Ground-state energy in 24 dimensions of matter with the Yukawa repulsion exp(−10r)/r

Identical classical particles lie in 24 dimensions at mean density 1, with the pair energy v(r) = exp(−10r)/r. Bound e₀, the infimum of the energy per particle e over all periodic configurations, with any cell and any number of particles in it.

Bounds are rounded outwards (lower ones down, upper ones up). Gaps come from the printed bounds, and shares of the slack are rounded so that they add up.

The potential is a mixture of Gaussians, v = ∫ exp(−τr²) dμ with dμ = exp(−25/τ) dτ/√(πτ). Each is positive and has a positive transform, so it contributes at least the larger of 0 and [(π/τ)¹² − 1]/2. So split v at τ = π into the narrow part s and the wide part w, with ŵ(k) = ∫₀^π (π/τ)¹² exp(−π²k²/τ) dμ. Poisson summation gives
e = b + ½ Σ n s(r) + ½ Σ m ŵ(k),
where n is the mean number of partners at distance r, m ≥ 0 is the Bragg intensity at |k| > 0 (1 for each reciprocal vector of a lattice), and transforms use exp(−2πik·x). Both sums are nonnegative, as in Onsager's argument, so e₀ ≥ b = [ŵ(0) − w(0)]/2 ≈ (0.000447057 − 0.0000375385)/2, which rounds down to 0.0002047592.

Crystals, with both sums taken over all shells and their tails bounded:
crystal | first two r (n) | ½ Σ n s | first two k (m) | ½ Σ m ŵ | e, at most
Leech | 2 (196560), 2.449 (1.68×10⁷) | 0.0000197108 | 2 (196560), 2.449 (1.68×10⁷) | 0.0000122598 | 0.000236730
D₂₄⁺ | 1.414 (1104), 2 (170064) | 0.0002196885 | 1.414 (1104), 2 (170064) | 0.0000813623 | 0.000505811
D₂₄ | 1.374 (1104), 1.943 (170064) | 0.000363845 | 1.029 (48), 1.456 (1104) | 0.000176195 | 0.000744800
D₂₄* | 1.029 (48), 1.456 (1104) | 0.000905867 | 1.374 (1104), 1.943 (170064) | 0.000129212 | 0.001239839
ℤ²⁴ | 1 (48), 1.414 (1104) | 0.001316110 | 1 (48), 1.414 (1104) | 0.000250789 | 0.001771659

The sums can't both be small. For any radial Schwartz function g, Σ n g(r) − Σ m ĝ(k) = ĝ(0) − g(0), so g ≤ s and ĝ ≥ −ŵ give Cohn and Kumar's bound e₀ ≥ b + [ĝ(0) − g(0)]/2. One shell, the same in r and k, satisfies this identity for every cubic in x = πr² times e⁻ˣ if x² − 21x + 91 = 0 and n = m = eˣ/((1/6)x − 1). The larger root is x = 14.89, so r = 2.1769 and n = 1972000. A cubic can thus gain at most (1972000/2)(1.379×10⁻¹¹ + 9.197×10⁻¹²), which rounds up to 2.27×10⁻⁵. With x = πr² and y = πk², the transform takes x, x², x³ times e⁻ˣ to 12 − y, 156 − 26y + y², 2184 − 546y + 42y² − y³ times e⁻ʸ. So
g = (−1.35×10⁻⁵ − (5.29×10⁻⁷)x + (1.11×10⁻⁶)x² − (5.6×10⁻⁸)x³) e⁻ˣ has
ĝ = (3.1008×10⁻⁵ + (2.245×10⁻⁶)y − (1.242×10⁻⁶)y² + (5.6×10⁻⁸)y³) e⁻ʸ.
Interval arithmetic proves both inequalities for this pair, which gains 2.2254×10⁻⁵: e₀ ≥ 0.0002270.

Optimized polynomials, verified in the same way. Gaps are relative to the correlation energy, 0.00002353, by which the upper bound undercuts the 0.00026026 of uncorrelated particles. The shells (uncertified) are the first with a weight over 0.001 in the relaxed optimum, the cheapest n, m ≥ 0 that obey Poisson's formula to that degree. No configuration need have them.
degree | r (n) | k (m) | lower bound | gap | seconds
3 | 2.177 (1.97×10⁶) | 2.177 (1.97×10⁶) | 0.00022742 | 40% | 0.05
7 | 2.073 (5.25×10⁵), 2.66 (1.70×10⁸) | 2.073 (5.25×10⁵), 2.66 (1.70×10⁸) | 0.00023312 | 15% | 0.07
11 | 2.032 (3.07×10⁵), 2.543 (4.85×10⁷) | 2.032 (3.07×10⁵), 2.543 (4.85×10⁷) | 0.00023518 | 6.6% | 0.09
19 | 2.007 (216714), 2.471 (2.15×10⁷) | 2.007 (216714), 2.471 (2.15×10⁷) | 0.000236387 | 1.5% | 0.1
31 | 2.001 (198798), 2.452 (1.73×10⁷) | 2.001 (198798), 2.452 (1.73×10⁷) | 0.000236629 | 0.43% | 0.3
So 0.000236629 ≤ e₀ ≤ 0.000236730. Cohn, Kumar, Miller, Radchenko and Viazovska proved the Leech lattice optimal for every Gaussian, so it is the true ground state here.

On the Leech crystal, the slack n (s − g)/2 or m (ŵ + ĝ)/2 of the last g is shared as 0.1% at r = 2, 0.3% at r = 2.449, 0.7% at r = 2.828, 0.1% at k = 2, 0.3% at k = 2.449, 0.7% at k = 2.828 and 97.8% farther out.

With the g of degree 31, Σ n (s − g) is at most twice the gap of 1.01×10⁻⁷ in any configuration at least as good as the best crystal here. For r ≤ 1.6, s − g ≥ 2.3×10⁻⁸, so a particle averages at most 8.8 partners there, where an ideal gas has 153. For r ≤ 1.8, s − g ≥ 6.7×10⁻¹⁰, so a particle averages at most 302 partners there, where an ideal gas has 2600. For 2.1 ≤ r ≤ 2.25, s − g ≥ 9.4×10⁻¹³, so a particle averages at most 214894 partners there, where an ideal gas has 440000.